The low levels of LiH₄⁶⁺ as a trigonal bipyramid

Nuclei 1–3 (charge 1) are at height z = 0, 0.72 from the z axis, at azimuths 0°, 120° and 240°; nucleus 4 (charge 3) is at (0,0,0.96); nucleus 5 (charge 1) is at (0,0,−0.96). They are held fixed. An electron in ℝ³, at distances r₁, …, r₅ from them, has H = −½Δ − 1/r₁ − 1/r₂ − 1/r₃ − 3/r₄ − 1/r₅ in atomic units. Which levels lie below −1.805, and in what order?

Bounds are rounded outwards (lower ones down, upper ones up). Gaps come from the printed bounds, as does the estimate's percentage error, which is rounded down.

The point group C₃v makes the sites within {1–3} equivalent. Its 3 symmetry sectors are named here by a function that belongs to each, about the centroid, (s) being the invariant one and φ the azimuth; (x,y) is 2-fold. The second level of (s) is called 2(s). One s orbital on each of the 5 sites spans 3×(s) and (x,y), and the 15 p orbitals span 4×(s), 5×(x,y) and (sin 3φ).

Charge 3 alone has shells at −9/2, −9/8 and −1/2, and the others add −3.02 at its site. First-order perturbation theory within each shell is uncertified, and its states needn't resemble the true ones. Matched to each sector's levels by rank, it puts 1(s) near −7.512, 2(s) near −4.239, 1(x,y) near −3.357, 3(s) near −2.769, 4(s) near −1.959, 2(x,y) near −1.856, 5(s) near −1.831, 3(x,y) near −1.741 and 4(x,y) near −1.608.

By Birman–Schwinger, the levels below −(1.9)²/2 are as many as the eigenvalues above 1.9 of Σ ZᵢPᵢₙ/n, where Zᵢ is site i's charge and Pᵢₙ projects on its shell n of Sturmians (hydrogen orbitals with exponent 1.9) in the inner product of −½Δ + 1.805. Past shell N, replacing 1/n by 0 can only lower that count, and by 1/(N+1) only raise it. The larger count is finite once 7/(N+1) < 1.9, from N = 3 on. Interval arithmetic gives these numbers of levels in each sector, and of states in all:
N | (s) | (x,y) | others | states | time
2 | ≥2 | ≥1 | ≥0 | ≥4 | 7 ms
3 | 4–9 | 1–7 | 0 | 6–23 | 10 ms
4 | 5–7 | 3–4 | 0 | 11–15 | 20 ms
6 | 5 | 4 | 0 | 13 | 40 ms
So exactly 13 states, not counting spin, lie below −1.805.

Moving the exponent from 1.9 until a count changes encloses each level E.
level | N=4 (0.1 s) | N=8 (0.5 s) | N=12 (4.0 s) | functions | last gap/(−E)
1(s) | [−8.01, −7.10] | [−7.70, −7.53] | [−7.656, −7.596] | 664 | 0.8%
2(s) | [−5.27, −4.84] | [−5.153, −5.088] | [−5.137, −5.113] | 664 | 0.5%
3(s) | [−3.36, −2.86] | [−3.187, −3.146] | [−3.176, −3.163] | 664 | 0.4%
4(s) | [−3.18, −2.67] | [−3.063, −2.988] | [−3.044, −3.016] | 664 | 0.9%
5(s) | [−2.44, −1.99] | [−2.338, −2.297] | [−2.327, −2.312] | 664 | 0.6%
1(x,y) | [−4.10, −3.93] | [−4.060, −4.048] | [−4.0570, −4.0532] | 1078 | 0.09%
2(x,y) | [−2.71, −2.32] | [−2.634, −2.616] | [−2.6301, −2.6261] | 1078 | 0.2%
3(x,y) | [−2.41, −2.19] | [−2.3778, −2.3727] | [−2.3768, −2.3756] | 1078 | 0.05%
4(x,y) | [−2.11, −1.79] | [−2.055, −2.042] | [−2.0518, −2.0490] | 1078 | 0.1%
Of 20 pairs of levels in different sectors, these columns order 16, 20 and 20. N = 12 proves 1(s) < 2(s) < 1(x,y) < 3(s) < 4(s) < 2(x,y) < 3(x,y) < 5(s) < 4(x,y).

The first excitation, to 2(s), costs between 2.45 and 2.55. The first-order estimate wrongly puts 5(s) below 3(x,y). The estimate −1.959 for 4(s) is at least 35% too high.

With all lengths times 2, N = 12 gives 1(s) in [−6.12, −5.88], 2(s) in [−3.365, −3.342], 1(x,y) in [−2.8262, −2.8177], 3(s) in [−2.553, −2.521], 4(s) in [−2.322, −2.273], 2(x,y) in [−2.287, −2.268], 3(x,y) in [−1.9027, −1.9000], 5(s) in [−1.980, −1.911] and 4(x,y) in [−1.5888, −1.5857]. So on the way 3(x,y) crosses 5(s).